The saturation field of the spin-1 Heisenberg bond-alternating chain with single-ion anisotropy

Each cell n ∈ ℤ has spins aₙ and bₙ of length 1 (ħ = 1), and

H = H₀ − h Sᶻ_total, with H₀ = Σₙ [−aₙ·bₙ + 1.5 bₙ·aₙ₊₁ + (aᶻₙ)² + (bᶻₙ)²].

Bracket h_sat, the least h at which the polarized state is a ground state.

Upper bounds are rounded up.

The polarized state has ⟨H₀⟩ = −1 + 1.5 × 1 + 2 × 1 = 2.5 per cell. A magnon (one spin lowered by a step) of momentum k costs an eigenvalue of h + T, where the Hermitian matrix T has

T_aa = −1.5, T_bb = −1.5, T_ab = −1 + 1.5 e^(−ik).

With u = cos k, det(h + T) = h² − 3h + 3u − 1. This is (h − 2)(h − 1) at k = 0 and (h − 4)(h + 1) at k = π. Over all k, the largest root in h occurs at k = π. Below it a magnon lowers the energy, so h_sat ≥ h₁ = 4, where det(h + T) = 3(u + 1).

For each spin let ν = s − Sᶻ and β = S⁺/√(2s). Then, summing the quadratic form over sites, H = const + β†(h + T)β + V, with

V = Σₙ [−ν(aₙ)ν(bₙ) + 1.5 ν(bₙ)ν(aₙ₊₁) + (h + 0.5) ν(aₙ)(ν(aₙ) − 1)/2 + (h + 0.5) ν(bₙ)(ν(bₙ) − 1)/2].

At h = 4, with |A|² = A†A, β†(h + T)β = Σₙ [(1/2) |a⁺ₙ − b⁺ₙ|² + (3/4) |b⁺ₙ + a⁺ₙ₊₁|²]. Magnons attract through ν(aₙ)ν(bₙ), so h₁ might not suffice.

From above, H is the sum of the translates of

K = −a₁·b₁ + (3/2) b₁·a₂ + (1/2) [(aᶻ₁)² + (aᶻ₂)²] + (bᶻ₁)² − h[(1/2) (aᶻ₁ + aᶻ₂) + bᶻ₁],

whose polarized state lies below all its states with 1, 2, 3 and 4 magnons beyond h ≈ 5.2944, 3.837, 2.724 and 1.832 respectively (no larger number needs more than the highest of these), so h_sat ≤ 5.295. Adding to K the best terms that cancel between translates gives 4.00001.

So 4 ≤ h_sat ≤ 4.00001, which is within 0.00001 of h₁. The upper bound comes from K with the best terms added, by a separate certificate that is not printed.

With coupling g on (aᶻₙ)² + (bᶻₙ)², the cluster a₁…a₃ confirms each h₁ as h_sat to 0.00001:

g | h₁ | reached at
0.25 | 3.25 | k = π
0.5 | 3.5 | k = π
1.5 | 4.5 | k = π
2 | 5 | k = π
3 | 6 | k = π